A sum of squares for two coupled anharmonic coordinates

(a) A particle in two dimensions has H = −∇² + V with V = 4x⁴ + 4y⁴ + 4x²y − xy² − x² + y² (ħ²/2m = 1). E₀ is its lowest energy. Enclose E₀ between a sum of squares and a Gaussian.
(b) As in (a), with V = 4x⁴ + 9y⁴ + 4x²y − xy² − x² + y².

Bounds are rounded outwards (lower ones down, upper ones up). Gaps and percentages come from the rounded numbers as printed.

(a) For any real vector field W, H = ΣAᵢ†Aᵢ + U with Aᵢ = ∂ᵢ + Wᵢ and U = V + div W − |W|². So E₀ ≥ min U.

W = (x, y) has div W = 2 and |W|² = x² + y², so
  U = 4x⁴ + 4y⁴ + 4x²y − xy² − 2x² + 2
    = 4(x² − y²/4 + y/4 − 3/8)² + (15/4)(y² − 2x/15 + y/15 − 7/30)² + 2(xy + x/2)² + (13/30)(x + y/13 − 7/26)² + (19/26)(y + 23/38)² + 71/76
and E₀ ≥ 71/76 > 0.93.

W = (7x/6 − 1/6, 5y/3 + 1/3) has div W = 17/6 and |W|² = 49x²/36 + 25y²/9 − 7x/18 + 10y/9 + 5/36, so
  U = 4x⁴ + 4y⁴ + 4x²y − xy² − 85x²/36 − 16y²/9 + 7x/18 − 10y/9 + 97/36
    = 4(x² − y²/16 + 7y/16 − 47/144)² + (255/64)(y² − 32x/255 + 7y/255 − 847/2295)² + (1/2)(xy + x/2)² + (127/2040)(x + 28y/127 + 182/1143)² + (29/127)(y + 41/174)² + 1340/783
and E₀ ≥ 1340/783 > 1.71.

Upper bound. Let ψ² be Gaussian with covariance C = [[α, κ], [κ, β]] and mean (x₀, y₀), so that its kinetic energy is tr C⁻¹/4. Here ⟨V⟩ = 4x₀⁴ + 24x₀²α + 12α² + 4y₀⁴ + 24y₀²β + 12β² + 4x₀²y₀ + 8x₀κ + 4y₀α − x₀y₀² − x₀β − 2y₀κ − x₀² − α + y₀² + β. With α = 1/4, β = 1/6, κ = −1/300, x₀ = 1/40 and y₀ = −1/12, E₀ ≤ (3750/3749 + 5625/3749) + (482401/640000 + 1873/5184 − 2021/24000 − 47/9600 − 401/1600 + 25/144) < 3.45.

So 1.71 ≤ E₀ ≤ 3.45, a gap of 49% of the zero-point energy (3.53). Numerically (uncertified) E₀ ≈ 3.273. On the same scale the lower bounds 0.93 and 1.71 miss it by 66% and 44%, and the upper by 5.0%.

(b) W = (x, y) has div W = 2 and |W|² = x² + y², so
  U = 4x⁴ + 9y⁴ + 4x²y − xy² − 2x² + 2
    = 4(x² − y²/4 + y/4 − 3/8)² + (35/4)(y² − 2x/35 + y/35 − 1/10)² + 2(xy + x/2)² + (33/70)(x + y/33 − 7/66)² + (49/66)(y + 53/98)² + 221/196
and E₀ ≥ 221/196 > 1.12.

W = (x, 2y) has div W = 3 and |W|² = x² + 4y², so
  U = 4x⁴ + 9y⁴ + 4x²y − xy² − 2x² − 3y² + 3
    = 4(x² − 3y²/8 + y/8 − 3/8)² + (135/16)(y² + y/45 − 41/135)² + 3(xy + x/2 − y/6)² + (1/4)(x + y)² + (3/5)(y + 11/27)² + 379/243
and E₀ ≥ 379/243 > 1.55.

W = (4x/3 − 1/12, 2y + 1/3) has div W = 10/3 and |W|² = 16x²/9 + 4y² − 2x/9 + 4y/3 + 17/144, so
  U = 4x⁴ + 9y⁴ + 4x²y − xy² − 25x²/9 − 3y² + 2x/9 − 4y/3 + 463/144
    = 4(x² − y²/20 + 9y/20 − 67/180)² + (899/100)(y² − 50x/899 + 9y/899 − 1867/8091)² + (2/5)(xy + x/2)² + (649/8990)(x + 45y/649 − 115/1947)² + (245/1298)(y + 19/147)² + 5125/2352
and E₀ ≥ 5125/2352 > 2.17.

Upper bound. Here ⟨V⟩ = 4x₀⁴ + 24x₀²α + 12α² + 9y₀⁴ + 54y₀²β + 27β² + 4x₀²y₀ + 8x₀κ + 4y₀α − x₀y₀² − x₀β − 2y₀κ − x₀² − α + y₀² + β. With α = 1/4, β = 3/16, κ = 0, x₀ = 1/40 and y₀ = −1/20, E₀ ≤ (1 + 4/3) + (482401/640000 + 77967/80000 − 401/8000 − 19/4000 − 401/1600 + 19/100) < 3.95.

So 2.17 ≤ E₀ ≤ 3.95, a gap of 45% of the zero-point energy (3.96). Numerically (uncertified) E₀ ≈ 3.773. On the same scale the lower bounds 1.12, 1.55 and 2.17 miss it by 67%, 56% and 40%, and the upper by 4.5%.